Weighted Anderson clusters for the spin-3/2 Heisenberg sawtooth chain

Each cell n ∈ ℤ has spins aₙ and bₙ of length 3/2 (ħ = 1), and

H = Σₙ [aₙ·bₙ + bₙ·aₙ₊₁ − 0.75 aₙ·aₙ₊₁].

Bound the ground-state energy per cell, e, by sharing each coupling among its copies in a finite cluster, equally and then optimally.

Gaps and percentage ranges come from the printed, rounded bounds, and the ranges are rounded outwards (lower ends down, upper ends up).

If the translates of K add up to H, then e is at least K's lowest level. All bounds are verified and rounded outwards. On the consecutive sites a₁, b₁, a₂, equal shares give

K = a₁·b₁ + b₁·a₂ − (3/4) a₁·a₂.

For total spin 3/2, with a₁ + b₁ of length 0, 1, 2 or 3, the matrix is [[−15/4, 35√3/16, 0, 0], [35√3/16, −23/8, 7√15/10, 0], [0, 7√15/10, −9/8, 21√35/80], [0, 0, 21√35/80, 3/2]]. The sectors of K begin at −3.9375 for total spin ½ (2 multiplets), −7.6875 for 3/2 (4), −5.1875 for 5/2 (3), −1.6875 for 7/2 (2) and 2.8125 for 9/2 (1). So e ≥ −7.6875.

On the consecutive sites a₁, b₁, a₂, b₂, a₃ (written a₁…a₃), equal shares give

K = (1/2) (a₁·b₁ + a₂·b₂ + b₁·a₂ + b₂·a₃) − (3/8) (a₁·a₂ + a₂·a₃).

The lowest sectors of K begin at −6.417 for total spin ½ (20 multiplets), −7.462 for 3/2 (34), −6.599 for 5/2 (36) and −5.409 for 7/2 (30). So e ≥ −7.462.

The lowest multiplet has ⟨a₁·b₁⟩ = −3.10 and ⟨a₂·b₂⟩ = −2.74; ⟨b₁·a₂⟩ = −2.74 and ⟨b₂·a₃⟩ = −3.10. To first order, moving part of a positive coupling to a copy with a higher mean raises the level. Optimizing and rounding gives

K = 0.25 a₁·b₁ + 0.75 a₂·b₂ + 0.75 b₁·a₂ + 0.25 b₂·a₃ − 0.375 a₁·a₂ − 0.375 a₂·a₃.

The lowest sectors of K begin at −6.612 for total spin ½, −7.3812 for 3/2, −6.724 for 5/2 and −5.776 for 7/2. So e ≥ −7.382. This cluster's −7.381 in the table below uses the shares before rounding.

Matrix-product states of bond dimension χ give e ≤ −6.937 (χ = 2), −7.073 (χ = 4), −7.127 (χ = 8), −7.137 (χ = 16), −7.14099 (χ = 32) and −7.141 (χ = 48). For 6 of the 9 clusters tried, picked by their results, the table has the lower bound with equal shares, that level's total spin, and the bound with optimized shares. A gap is the distance to −7.141 as a fraction of |e| ≈ 7.141.

cluster | spins | states | equal shares | total spin | gap | optimized | gap | time
a₁b₁a₂ | 3 | 64 | −7.6875 | 3/2 | 7.7% | −7.6875 | 7.7% | 0.01 s
a₁…b₂ | 4 | 256 | −7.6875 | 0 | 7.7% | −7.6875 | 7.7% | 0.01 s
a₁…a₃ | 5 | 1024 | −7.462 | 3/2 | 4.5% | −7.381 | 3.4% | 0.03 s
a₁…b₃ | 6 | 4096 | −7.446 | 0 | 4.3% | −7.381 | 3.4% | 0.1 s
a₁…a₄ | 7 | 16384 | −7.369 | 3/2 | 3.2% | −7.274 | 1.9% | 0.3 s
b₁…b₄ | 7 | 16384 | −7.302 | 3/2 | 2.3% | −7.278 | 1.9% | 0.3 s

So −7.274 ≤ e ≤ −7.141. The lower bound comes from the row a₁…a₄, whose shares are listed below. On a₁…b₃ optimizing gains 0.065. With the rest kept equal, reweighting aₙ·bₙ and bₙ·aₙ₊₁ alone recovers over 99.9% of the unrounded gain; aₙ·aₙ₊₁ alone, 35% (separate gains need not add up).

On a₁…a₄, the rounded shares below, listed from left to right, prove e ≥ −7.274. At the optimum, some state of the lowest level gives all copies of a term one mean. The means are uncertified.

term | copies' means at equal shares | new shares | common mean at the optimum | trial state
aₙ·bₙ | −3.12, −2.81, −2.72 | 0.09, 0.52, 0.39 | −2.843 | −2.801
bₙ·aₙ₊₁ | −2.72, −2.81, −3.12 | 0.39, 0.52, 0.09 | −2.843 | −2.801
aₙ·aₙ₊₁ | 2.17, 2.07, 2.17 | −0.2, −0.35, −0.2 | 2.116 | 2.054

The classical energy is −6.1875, so fluctuations deepen it by 15.4 to 17.6%. Linear spin-wave theory gives −7.0756, above [−7.274, −7.141].

With coupling J on aₙ·aₙ₊₁, the cluster a₁…a₃ has these rounded best shares. The upper bounds use χ ≤ 16.

J | equal-share bound | shares of aₙ·bₙ | bₙ·aₙ₊₁ | aₙ·aₙ₊₁ | e ≥ | e ≤
−0.375 | −6.654 | 0.25, 0.75 | 0.75, 0.25 | −0.1875, −0.1875 | −6.582 | −6.379
−1.125 | −8.278 | 0.25, 0.75 | 0.75, 0.25 | −0.5625, −0.5625 | −8.196 | −7.916
−1.5 | −9.100 | 0.25, 0.75 | 0.75, 0.25 | −0.75, −0.75 | −9.019 | −8.707
−2.25 | −10.753 | 0.25, 0.75 | 0.75, 0.25 | −1.125, −1.125 | −10.678 | −10.315